Bounds on the spin states of a linear bridge between formally t₂g¹ and t₂g³ ions

The cluster has eight orbitals and eight electrons, with model parameters in eV:
- ion A: orbitals xz, yz and xy at ε = 2.4, with xz raised by 0.5; U = 4, J = 0.8
- ligand L: orbitals x and y at ε = −6; U = 3, J = 0.6
- ion B: orbitals xz, yz and xy at ε = −5.3, with xz raised by 0.5; U = 4, J = 0.8
Each atom has Σ εᵢnᵢ + U Σ nᵢ↑nᵢ↓, plus Kanamori's (U − 5J/2)nᵢnⱼ − 2J Sᵢ·Sⱼ + J(c†ᵢ↑c†ᵢ↓cⱼ↓cⱼ↑ + h.c.) for each pair of its orbitals. The hopping −t Σσ (c†ᵢσ cⱼσ + h.c.) has t = 0.4 for A(xz)–L(x), A(yz)–L(y), B(xz)–L(x) and B(yz)–L(y).

E(S) is this finite model's lowest energy with total spin S, measured from −20.2 eV, the rounded minimum without hopping. Which spin is lowest, and how much of the Hilbert space does a proof need?

Bounds are rounded outwards (lower ones down, upper ones up, after a tiny safety margin that can shift even round values). Unless stated otherwise, differences and percentages come from the printed numbers, and those marked ≤ are rounded up.

Write n(s) for an atom with n electrons and spin s. The atomic multiplets used below are
- A: 1(1/2) at 2.4; 2(1) at 6.4 and 6.9; 2(0) at 8 and 8.5; 3(3/2) at 12.5; 3(1/2) at 14.9
- L: 2(1) at −10.8; 3(1/2) at −12; 4(0) at −12
- B: 2(1) at −8.5; 3(3/2) at −10.6; 3(1/2) at −8.2; 4(1) at −7.1 and −6.6; 5(1/2) at −1.5

Sort the states of spin S into classes by the multiplet on each atom. If a state's parts have lengths xₖ, then ⟨H⟩ ≥ Σ fₖxₖ² − 2Σ τₖₗxₖxₗ, where fₖ is class k's atomic energy and τₖₗ, for l < k, is the norm of the hopping between two classes. So this comparison matrix's lowest eigenvalue bounds E(S) from below. H also conserves the parity of the electron count in each of {A(xz), L(x), B(xz)}, {A(yz), L(y), B(yz)}, A(xy) and B(xy), so each parity sector can have its own matrix, and E(S) is at least the least of their bounds. Numerically a lowest state lies in (odd, odd, odd, odd) for S = 1 and 2. There the matrix has 188 classes for S = 1 and 101 classes for S = 2, of which the table lists the main ones.

class | A L B | f | τ to earlier rows, S = 1 | τ to earlier rows, S = 2 | x² at the bound, S = 2 | true weight
1 | 1(1/2) 4(0) 3(3/2) | 0 | – | – | 0.948 | 0.949
2 | 1(1/2) 4(0) 3(1/2) | 2.4 | – | no such state | – | –
3 | 1(1/2) 3(1/2) 4(1) | 3.5 | 0.400 to 1, 0.400 to 2 | 0.400 to 1 | 0.012 | 0.012
4 | 1(1/2) 3(1/2) 4(1) | 4 | 0.400 to 1, 0.400 to 2 | 0.400 to 1 | 0.009 | 0.009
5 | 2(1) 3(1/2) 3(3/2) | 4 | 0.490 to 1 | 0.490 to 1 | 0.014 | 0.014
6 | 2(1) 3(1/2) 3(3/2) | 4.5 | 0.490 to 1 | 0.490 to 1 | 0.011 | 0.011
7 | 2(0) 3(1/2) 3(3/2) | 5.6 | 0.283 to 1 | 0.283 to 1 | 0.003 | 0.002
8 | 2(0) 3(1/2) 3(3/2) | 6.1 | 0.283 to 1 | 0.283 to 1 | 0.002 | 0.002
9 | 2(1) 4(0) 2(1) | 6.1 | 0.462 to 5 | 0.462 to 5 | 0.00008 | 0.00004
10 | 2(1) 2(1) 4(1) | 6.4 − 10.8 − 6.6 + 20.2 = 9.2 | 0.490 to 4, 0.400 to 5 | 0.400 to 4, 0.400 to 5 | 0.00009 | 0.00007
11 | 2(1) 2(1) 4(1) | 6.9 − 10.8 − 7.1 + 20.2 = 9.2 | 0.490 to 3, 0.400 to 6 | 0.400 to 3, 0.400 to 6 | 0.00009 | 0.00007
12 | 1(1/2) 2(1) 5(1/2) | 10.3 | 0.400 to 3, 0.400 to 4 | 0.400 to 3, 0.400 to 4 | 0.00006 | 0.00006
13 | 3(3/2) 2(1) 3(3/2) | 11.3 | 0.462 to 5, 0.462 to 6 | 0.462 to 5, 0.462 to 6 | 0.00009 | 0.00008
14 | 3(1/2) 2(1) 3(3/2) | 13.7 | 0.327 to 5, 0.327 to 6, 0.490 to 7, 0.490 to 8 | 0.327 to 5, 0.327 to 6, 0.490 to 7, 0.490 to 8 | 0.00008 | 0.00002
the rest | … | … | … | … | 0.0005 | 0.0003

With their entries unrounded, the whole matrices' lowest eigenvalues are at least −0.22967 and −0.22481. Next, keep all states below a cut in f. Alone they give an upper bound. Keeping their coupling to the rest, whose own block is replaced by floors from its comparison matrix, gives a lower bound. For S = 2 the cuts keep 3, 3, 38, 126 and 331 of 720 states. The last row is a verified diagonalization, and the others took 71 s in all.

method | E(1) | E(2)
classes by charge alone | ≥ −0.32021 | ≥ −0.25085
classes by multiplet | ≥ −0.27697 | ≥ −0.25479
classes by multiplet and parity | ≥ −0.22967 | ≥ −0.22481
cut at 1 eV | [−0.230, 0.001] | [−0.225, 0.001]
cut at 3 eV | [−0.230, 0.001] | [−0.225, 0.001]
cut at 6 eV | [−0.22709, −0.20318] | [−0.22444, −0.20318]
cut at 10 eV | [−0.22215, −0.21722] | [−0.22230, −0.21719]
cut at 16 eV | [−0.22110, −0.22083] | [−0.22149, −0.22121]
all states | [−0.221098, −0.221097] | [−0.221488, −0.221487]

For S = 2 the multiplet bound in the sector shown misses the last row's upper end by 0.003323 eV, or 1.5% of |E(2)|, which measures the gain from hopping. Making the true state's couplings between classes all negative accounts for 15% of the unrounded slack; that part is interference around loops of classes. Finer classes needn't help: for S = 2, splitting the charge classes by multiplet lowers the bound. The ground state is a quintet, as the same diagonalization puts the spins not shown at or above 1.913 eV, and the triplet is 0.389 to 0.391 meV higher. Given its upper bound, the rows down to the cut at 16 eV already exclude the other spin shown. Comparing the bounds by multiplet and parity with each other would wrongly favour S = 1.

With every hopping scaled, the bound by multiplet and parity and a Lanczos vector give these brackets.

factor | E(1) | E(2) | width/|E(2)|
0.25 | [−0.01417, −0.01413] | [−0.01415, −0.01413] | ≤0.15%
0.5 | [−0.05682, −0.05626] | [−0.05651, −0.05628] | 0.41%
1.5 | [−0.526, −0.484] | [−0.502, −0.486] | 3.3%
2 | [−0.957, −0.832] | [−0.885, −0.837] | 5.7%